Bounds from closed walks for the Hubbard model on the Bernal stack of honeycomb lattices at n = 1

Spin-½ electrons move on an infinite three-dimensional lattice with sites A, B, C and D in each cell. Each cell's bonds, with the far end's cell offset in brackets, are of two types:
  α (in the layers): A–B, C–D, B–A(1,0,0), D–C(1,0,0), B–A(0,1,0), D–C(0,1,0), with t = 1
  β (between layers): B–C, C–B(0,0,1), with t = 0.5
Coordination numbers are 3 for A and D, and 5 for B and C.

  H = −Σ_bonds t T_ij + Σ_sites U d_i,

with T_ij = Σ_σ (c†_iσ c_jσ + h.c.), n_i = n_i↑ + n_i↓ and d_i = n_i↑ n_i↓. Here U = 2. There is n = 1 electron per site, and e is the ground-state energy per site. What do closed walks prove about e and ⟨d⟩?

Bounds are rounded outwards (lower ones down, upper ones up). Gaps come from the printed bounds.

The Langer–Mattis bound. The lattice is bipartite, with A and C on one side and B and D on the other, so averaging over particle–hole conjugation makes every ⟨n_iσ⟩ = ½. Then b_iσ = (2n_i,−σ − 1)c_iσ has {b, b†} = 1 and ⟨{c, b†}⟩ = 0, so c and b obey Pauli's principle as two orbitals would. Since d = (c†b + b†c)/4 + n_σ/2, H is quadratic in them apart from U/4 per site, and a level ε of the hopping matrix gives the block [[ε, 0.25], [0.25, 0]] for each spin. Filling the negative levels gives
  e ≥ 0.5 − avg √(ε² + 0.25),
where avg is the mean over that matrix's spectrum. The Fermi sea in a staggered magnetic field ±Δ has ⟨d_i⟩ = ¼ − m_i², m_i being its staggered shift of ⟨n_i↑⟩. With |U|m² ≥ 2Δm − Δ²/|U|,
  e ≤ 0.5 + Δ²/2 − avg √(ε² + Δ²).

At wave vector k the levels solve ε⁴ − (6.5 + 4 cos k₁ + 4 cos k₂ + 0.5 cos k₃ + 4 cos(k₁ − k₂))ε² + 15 + 16 cos k₁ + 16 cos k₂ + 2 cos 2k₁ + 4 cos(k₁ + k₂) + 16 cos(k₁ − k₂) + 2 cos 2k₂ + 4 cos(2k₁ − k₂) + 4 cos(k₁ − 2k₂) + 2 cos(2k₁ − 2k₂) = 0. Let w count the walks of j steps to each site, weighted by the product of their t. Then Σw², averaged over the start, is M_2j = avg ε^2j.
  From A (and likewise D), by j:
    1: 1 on B(−1,0,0), B(0,−1,0), B. Σw² = 3.
    2: 3 on A; 1 on A(−1,0,0), A(−1,1,0), A(0,−1,0), A(0,1,0), A(1,−1,0), A(1,0,0); 0.5 on C(−1,0,−1), C(−1,0,0), C(0,−1,−1), C(0,−1,0), C(0,0,−1), C. Σw² = 16.5.
    3: 5.5 on 3 sites; 2 on 3 sites; 1 on 12 sites; 0.5 on 6 sites; 0.25 on 6 sites. Σw² = 116.625.
    4: 16.5 on A; 8.5 on 6 sites; 5.375 on 6 sites; 2 on 12 sites; 1 on 18 sites; 0.75 on A(0,0,−1), A(0,0,1); 0.25 on 12 sites; 0.125 on 6 sites. Σw² = 947.0625.
    5: 38.875 on 3 sites; 21 on 3 sites; 12.75 on 6 sites; 12.5 on 6 sites; 7.375 on 6 sites; 4 on 6 sites; 3 on 18 sites; 2 on 3 sites; 1.5 on 6 sites; 1 on 18 sites; 0.75 on 12 sites; 0.25 on 6 sites; 0.125 on 6 sites; 0.0625 on 6 sites. Σw² ≈ 8404.8.
  From B (and likewise C), by j:
    1: 1 on A, A(0,1,0), A(1,0,0); 0.5 on C(0,0,−1), C. Σw² = 3.5.
    2: 3.5 on B; 1 on B(−1,0,0), B(−1,1,0), B(0,−1,0), B(0,1,0), B(1,−1,0), B(1,0,0); 0.5 on D(−1,0,−1), D(−1,0,0), D(0,−1,−1), D(0,−1,0), D(0,0,−1), D; 0.25 on B(0,0,−1), B(0,0,1). Σw² = 19.875.
    3: 5.5 on 3 sites; 3.375 on C(0,0,−1), C; 2 on 3 sites; 1 on 18 sites; 0.25 on 6 sites; 0.125 on C(0,0,−2), C(0,0,1). Σw² = 143.9375.
    4: 19.875 on B; 9.5 on 6 sites; 5.375 on 6 sites; 2.5 on B(0,0,−1), B(0,0,1); 2 on 12 sites; 1 on 18 sites; 0.75 on 12 sites; 0.125 on 6 sites; 0.0625 on B(0,0,−2), B(0,0,2). Σw² ≈ 1195.2.
Carried on to j = 6, this gives M_2 = (2 × 3 + 2 × 3.5)/4 = 3.25, M_4 = (2 × 16.5 + 2 × 19.875)/4 = 18.1875, M_6 = (2 × 116.625 + 2 × 143.9375)/4 = 130.28125, M_8 ≈ 1071.1, M_10 ≈ 9604.9 and M_12 ≈ 91369. Numbers marked ≈ are rounded from exact fractions, which the later steps use.

In x = ε², the square root has negative even derivatives and positive odd ones. So Gauss's quadrature overestimates its mean, and Radau's, with an extra node at x = 0, underestimates it.
  One Gauss node, at M_2: e ≥ 0.5 − √(3.25 + 0.25) ≥ −1.3709.
  One Radau node, at M_4/M_2 = 291/52 with weight M_2²/M_4 = 169/291, and Δ = 0.6: 0.5 + 0.18 − (122/291) × 0.6 − (169/291)√(291/52 + 0.36) gives e ≤ −0.9888.
More nodes are zeros of the orthogonal polynomials P_(j+1) = εP_j − a_j P_(j−1), with a_j = 3.25, 61/26, 23713/6344, ≈2.6677, ≈3.6435, ≈2.7547. An equation with ≈ has rounded coefficients, and the nodes solve the exact one. Each sum is of weight × square root, and its bound is certified from unrounded values.
  Gauss, to M_6: 1952x² − 18220x + 23713 = 0 at 1.56331 and 7.77070; 0.72828 × 1.34659 + 0.27172 × 2.83208 ≈ 1.75023, so e ≥ −1.2503.
  Radau, to M_8, Δ = 0.38: 16496x² − 197980x + 446659 = 0 at 3.01197 and 8.98972; 0.23115 × 0.38000 + 0.61256 × 1.77662 + 0.15629 × 3.02227 ≈ 1.64847, so e ≤ −1.0762.
  Gauss, to M_10: x³ − 15.645x² + 61.085x − 44.261 ≈ 0 at 0.93519, 4.75356 and 9.95643; 0.51409 × 1.08866 + 0.39761 × 2.23686 + 0.08830 × 3.19475 ≈ 1.73116, so e ≥ −1.2312.
  Radau, to M_12, Δ = 0.29: x³ − 18.4x² + 94.147x − 118.85 ≈ 0 at 1.88684, 5.98027 and 10.53280; 0.14507 × 0.29000 + 0.51909 × 1.40390 + 0.27826 × 2.46259 + 0.05758 × 3.25836 ≈ 1.64368, so e ≤ −1.1016.
Walks of 16 steps give −1.2260 ≤ e ≤ −1.1115, and of 24 steps give −1.2235 ≤ e ≤ −1.1192, and of 32 steps give −1.2231 ≤ e ≤ −1.1217, in <0.1 s. By Radau's rule the lower formula is at most −1.2227.

Anderson's bound instead spreads one cell of H − μN over equivalent terms of an operator h on the sites C000 A001 B001 C001 A011 A101, numbered from 1, and takes its lowest level over all particle numbers. Sites are named by position, so B100 is site B of cell (1,0,0). The best weights, at μ = 1, round to
  h = −6(T_23 + T_35 + T_36)/3 − (T_13 + T_34)/2 + 4(d_2 + d_5 + d_6)/3 + 4 d_3 − 2(n_2 + n_5 + n_6)/3 − 2 n_3.
With 0, 1, 2, … electrons the lowest levels are about 0.00, −4.92, −8.72, −9.20, −9.637, −9.654, −9.654, −9.654, −9.637, −9.20, −8.72, −4.92, 0.00. The proved minimum gives e ≥ [−9.6537 + 1 × 4]/4 ≥ −1.4135.
Below, U varies, and the best bounds' gap is relative to |upper bound|.
U | Langer–Mattis | cluster | upper bound | gap
0.5 | −1.5080 | −1.6735 | −1.4945 | 0.90%
1 | −1.4023 | −1.5830 | −1.3698 | 2.4%
2 | −1.2231 | −1.4135 | −1.1217 | 9.0%
4 | −0.9591 | −1.1231 | −0.7202 | 33%
8 | −0.6483 | −0.7280 | −0.3924 | 65%
The cluster is better in no row. At large U the two formulas tend to −6.5/|U| and −3.25/|U|.

Thus, at U = 2, −1.2231 ≤ e ≤ −1.1217. The lower bound comes from walks of 32 steps, by a separate certificate that is not shown. Since e is concave in U with slope ⟨d⟩, the chord to U = 4 gives ⟨d⟩ ≥ (−0.9591 + 1.1217)/2 ≥ 0.081, and that to U = 0 gives ⟨d⟩ ≤ (−1.1217 + 1.6264)/2 ≤ 0.253, no better than the obvious ¼. The bound −1.6264 at U = 0 is from the same Gauss rule. Uncertified, the 32-step lower bound's slope is 0.161.